A sum of squares for the transverse-field Ising model on a strip of four triangles

Each site has a spin ½ with Pauli matrices X, Y, Z, and a string is a product of these. Enclose the lowest eigenvalue E₀ of
  (a) H = Z₁Z₂ + Z₁Z₃ + 2Z₂Z₃ + Z₂Z₄ + 4Z₃Z₄ + Z₃Z₅ + 2Z₄Z₅ + Z₄Z₆ + Z₅Z₆ − X₁ − X₂ − X₃ − X₄ − X₅ − X₆
  (b) H = −3Z₁Z₂ − 3Z₁Z₃ − 3Z₂Z₃ − 3Z₂Z₄ − 3Z₃Z₄ − 3Z₃Z₅ − 3Z₄Z₅ − 3Z₄Z₆ − 3Z₅Z₆ − 2X₁ − 2X₂ − 2X₃ − 2X₄ − 2X₅ − 2X₆

Bounds are rounded outwards (lower ones down, upper ones up). Unless stated otherwise, percentages come from the rounded numbers as printed.

(a) Giving each term its own lowest eigenvalue, E₀ ≥ −20. The aim is to write the energy as a constant plus squares A†A, whose means cannot be negative. H is unchanged by the site permutation (1 6)(2 5)(3 4). Average the ground state over the group that this generates, and write ≃ between operators that then have equal means. Then H ≃ 2Z₁Z₂ + 2Z₁Z₃ + 4Z₂Z₃ + 2Z₂Z₄ + 4Z₃Z₄ − 2X₁ − 2X₂ − 2X₃. In A†A, two strings with real coefficients leave a cross term only if they commute, and a relative factor i reverses that. Take
  A₁ = 6 + 2Z₄Z₅ + 3Z₄Z₆ + 3Z₅Z₆ − 4X₆
    A₁² = 74 + 42Z₄Z₅ + 48Z₄Z₆ + 48Z₅Z₆ − 48X₆ − 16Z₄Z₅X₆ ≃ 74 + 42Z₂Z₃ + 48Z₁Z₃ + 48Z₁Z₂ − 48X₁ − 16X₁Z₂Z₃
  A₂ = 3Z₄Z₅ + X₆ − 3iZ₄Y₅
    A₂†A₂ = 19 + 6Z₄Z₅X₆ − 18X₅ ≃ 19 + 6X₁Z₂Z₃ − 18X₂
  A₃ = 8 + 2Z₂Z₃ + 2Z₂Z₄ + 7Z₃Z₄ − 4X₃ + iZ₂Y₃
    A₃†A₃ = 138 + 68Z₂Z₃ + 60Z₂Z₄ + 120Z₃Z₄ − 60X₃ − 2Z₂X₃Z₄
Let W = 5A₁² + 13A₂†A₂ + 4A₃†A₃, and compare it with the energy term by term:
operator | coefficient in W | in 120H
Z₁Z₂ | 5·48 = 240 | 240
Z₁Z₃ | 5·48 = 240 | 240
Z₂Z₃ | 5·42 + 4·68 = 482 | 480
Z₂Z₄ | 4·60 = 240 | 240
Z₃Z₄ | 4·120 = 480 | 480
X₁ | 5·(−48) = −240 | −240
X₂ | 13·(−18) = −234 | −240
X₃ | 4·(−60) = −240 | −240
X₁Z₂Z₃ | 5·(−16) + 13·6 = −2 | 0
Z₂X₃Z₄ | 4·(−2) = −8 | 0
1 | 5·74 + 13·19 + 4·138 = 1169 | 0
So 120H ≃ W − 1169 − 2Z₂Z₃ − 6X₂ + 2X₁Z₂Z₃ + 8Z₂X₃Z₄. As ⟨W⟩ ≥ 0 and no string's mean exceeds 1 in size, E₀ ≥ (−1169 − 2 − 6 − 2 − 8)/120 = −1187/120 ≥ −9.8917.

For an upper bound, take these blocks side by side (unnormalized, with Z = 1 on ↑):
  4|↑↑⟩ + 3|↑↓⟩ + 3|↓↑⟩ + |↓↓⟩ on sites 1 and 2, with ⟨X₁⟩ = ⟨X₂⟩ = 6/7, ⟨Z₁⟩ = ⟨Z₂⟩ = 3/7, ⟨Z₁Z₂⟩ = −1/35
  |↑↑⟩ + 7|↓↑⟩ + |↓↓⟩ on sites 3 and 4, with ⟨X₃⟩ = ⟨X₄⟩ = 14/51, ⟨Z₃⟩ = −49/51, ⟨Z₄⟩ = 49/51, ⟨Z₃Z₄⟩ = −47/51
  |↑↑⟩ + 3|↑↓⟩ + 3|↓↑⟩ + 4|↓↓⟩ on sites 5 and 6, with ⟨X₅⟩ = ⟨X₆⟩ = 6/7, ⟨Z₅⟩ = ⟨Z₆⟩ = −3/7, ⟨Z₅Z₆⟩ = −1/35
A term's mean is the product of its parts' means in the blocks. This gives ⟨H⟩ = −1/35 + (3/7)·(−49/51) + 2·(3/7)·(−49/51) + (3/7)·(49/51) + 4·(−47/51) + (−49/51)·(−3/7) + 2·(49/51)·(−3/7) + (49/51)·(−3/7) − 1/35 − 6/7 − 6/7 − 14/51 − 14/51 − 6/7 − 6/7 = −5574/595 ≤ −9.3680.

Hence −9.8917 ≤ E₀ ≤ −9.3680, a gap of 5.6% of the trial energy's depth below the spectrum's mean (at 0). Numerically (uncertified) E₀ ≈ −9.6324, so the upper bound has 50% of the slack. Of the unrounded lower bound's slack in the ground state, in shares rounded to add up, the squares in turn hold 20%, 18%, 23%, and the leftover terms 39%.

(b) Term by term, E₀ ≥ −39. Average as before. Then H ≃ −6Z₁Z₂ − 6Z₁Z₃ − 6Z₂Z₃ − 6Z₂Z₄ − 3Z₃Z₄ − 4X₁ − 4X₂ − 4X₃. Take
  A₁ = 6 − 3Z₄Z₅ − 3Z₅Z₆ − 2X₅ − 2X₆ − iZ₄Y₆
    A₁†A₁ = 63 − 36Z₄Z₅ − 36Z₅Z₆ − 24X₅ − 24X₆ + 14Z₄Z₆ + 18Z₄Z₅X₆ + 8X₅X₆ ≃ 63 − 36Z₂Z₃ − 36Z₁Z₂ − 24X₂ − 24X₁ + 14Z₁Z₃ + 18X₁Z₂Z₃ + 8X₁X₂
  A₂ = 10 − 2Z₃Z₄ − 9Z₄Z₆ − 3X₄ + 4iZ₃Y₅ − 4iY₅Z₆ + 4iZ₅Y₆
    A₂†A₂ = 242 − 40Z₃Z₄ − 180Z₄Z₆ − 60X₄ + 4Z₃Z₆ − 72Z₄Z₅X₆ − 32X₅X₆ ≃ 242 − 40Z₃Z₄ − 180Z₁Z₃ − 60X₃ + 4Z₁Z₄ − 72X₁Z₂Z₃ − 32X₁X₂
  A₃ = 1 − 9Z₃Z₄ + 8Z₄Z₅ + 2iY₃Z₄
    A₃†A₃ = 150 − 18Z₃Z₄ + 16Z₄Z₅ − 144Z₃Z₅ − 36X₃ ≃ 150 − 18Z₃Z₄ + 16Z₂Z₃ − 144Z₂Z₄ − 36X₃
Let W = 4A₁†A₁ + A₂†A₂ + A₃†A₃:
operator | in W | in 24H
Z₁Z₂ | 4·(−36) = −144 | −144
Z₁Z₃ | 4·14 − 180 = −124 | −144
Z₂Z₃ | 4·(−36) + 16 = −128 | −144
Z₂Z₄ | −144 | −144
Z₃Z₄ | −40 − 18 = −58 | −72
X₁ | 4·(−24) = −96 | −96
X₂ | 4·(−24) = −96 | −96
X₃ | −60 − 36 = −96 | −96
X₁Z₂Z₃ | 4·18 − 72 = 0 | 0
X₁X₂ | 4·8 − 32 = 0 | 0
Z₁Z₄ | 4 | 0
1 | 4·63 + 242 + 150 = 644 | 0
So 24H ≃ W − 644 − 20Z₁Z₃ − 16Z₂Z₃ − 14Z₃Z₄ − 4Z₁Z₄. Thus E₀ ≥ (−644 − 20 − 16 − 14 − 4)/24 = −349/12 ≥ −29.0834.

For an upper bound, take these blocks side by side:
  |↑↓⟩ + |↓↑⟩ + 7|↓↓⟩ on sites 1 and 3, with ⟨X₁⟩ = ⟨X₃⟩ = 14/51, ⟨Z₁⟩ = ⟨Z₃⟩ = −49/51, ⟨Z₁Z₃⟩ = 47/51
  |↑↓⟩ + |↓↑⟩ + 7|↓↓⟩ on sites 2 and 4, with ⟨X₂⟩ = ⟨X₄⟩ = 14/51, ⟨Z₂⟩ = ⟨Z₄⟩ = −49/51, ⟨Z₂Z₄⟩ = 47/51
  |↑↓⟩ + |↓↑⟩ + 7|↓↓⟩ on sites 5 and 6, with ⟨X₅⟩ = ⟨X₆⟩ = 14/51, ⟨Z₅⟩ = ⟨Z₆⟩ = −49/51, ⟨Z₅Z₆⟩ = 47/51
This gives ⟨H⟩ = −3·(−49/51)·(−49/51) − 3·(47/51) − 3·(−49/51)·(−49/51) − 3·(47/51) − 3·(−49/51)·(−49/51) − 3·(−49/51)·(−49/51) − 3·(−49/51)·(−49/51) − 3·(−49/51)·(−49/51) − 3·(47/51) − 2·(14/51) − 2·(14/51) − 2·(14/51) − 2·(14/51) − 2·(14/51) − 2·(14/51) = −8151/289 ≤ −28.2041.

Hence −29.0834 ≤ E₀ ≤ −28.2041, a gap of 3.1% of the trial energy's depth below the spectrum's mean (at 0). Numerically E₀ ≈ −28.4522, so the lower bound has 72% of the slack. The squares hold 35%, 23%, 24%, and the leftover terms 18%.